A Delsarte–Yudin test of the harmonic frame {0, 1, 2, 4, 5, 7} modulo 11 as a ground state of exp(−r²) on ℂP⁵

N = 11 pure states of a system with 6 levels act as classical particles. Unit vectors x and y have the distance r = √(1 − |⟨x,y⟩|²). The energy E sums exp(−r²) over all 55 pairs, and E₀ is its minimum. The candidate is the states with amplitudes ω^(ja)/√6, where ω = exp(2πi/11), a runs over 0, 1, 2, 4, 5, 7, and j = 0, …, 10.

Bounds are rounded outwards (lower ones down, upper ones up).

Among the a, the differences 1, 2, …, 5 modulo 11 occur 3, 3, 3, 3, 3 times. So |Σ ω^(ja)|² = 3, 3, 3, 3, 3 for j = 1, …, 5, and dividing by 36 gives the squared overlaps.

With t = |⟨x,y⟩|², a pair has f(t) = exp(t − 1). The zonal polynomials of ℂP⁵ are P₁ = (6t − 1)/5, P₂ = (28t² − 14t + 1)/15, P₃ = (120t³ − 108t² + 24t − 1)/35, … Decimals are calculated from unrounded values, and then rounded.
t | partners n | f | P₁ | P₂ | P₃
1/12 | 10 | 0.39984965 | −1/10 | 1/540 | 23/2520
So E/N = ½ Σ n f = 1.9992483. The candidate's structure factors S_k = 1 + Σ n P_k are S₁ = 0, S₂ = 55/54, S₃ = 275/252, so it's a 1-design. Any configuration's S_k are sums of squares, and for h = Σ c_k P_k,
2E/N = 11c₀ − h(1) + Σ n (f − h) + Σ_(k≥1) c_k S_k.
A bound needs h ≤ f and c₁, c₂, … ≥ 0.

Equality needs h to touch f at the candidate's value of t, tangentially. That takes degree 1, which the design's strength covers. At t = 1/12, f = 0.39984965 and f′ = 0.39984965, so the tangent is h = 0.43317046 + 0.33320805 P₁. The slack f − h = (t − 1/12)² f⁽²⁾(ξ)/2 is nonnegative, like every derivative of f.

Hence E₀/N ≥ (11c₀ − h(1))/2 ≈ (11 × 0.43317046 − 0.7663785)/2. Both slack sums vanish exactly on the candidate, so it is a ground state, and 1.999248 ≤ E₀/N ≤ 1.999249. Newton's products have no negative coefficient on P₁, P₂, …, so the proof works for every f with nonnegative derivatives: the candidate is universally optimal in Cohn and Kumar's sense.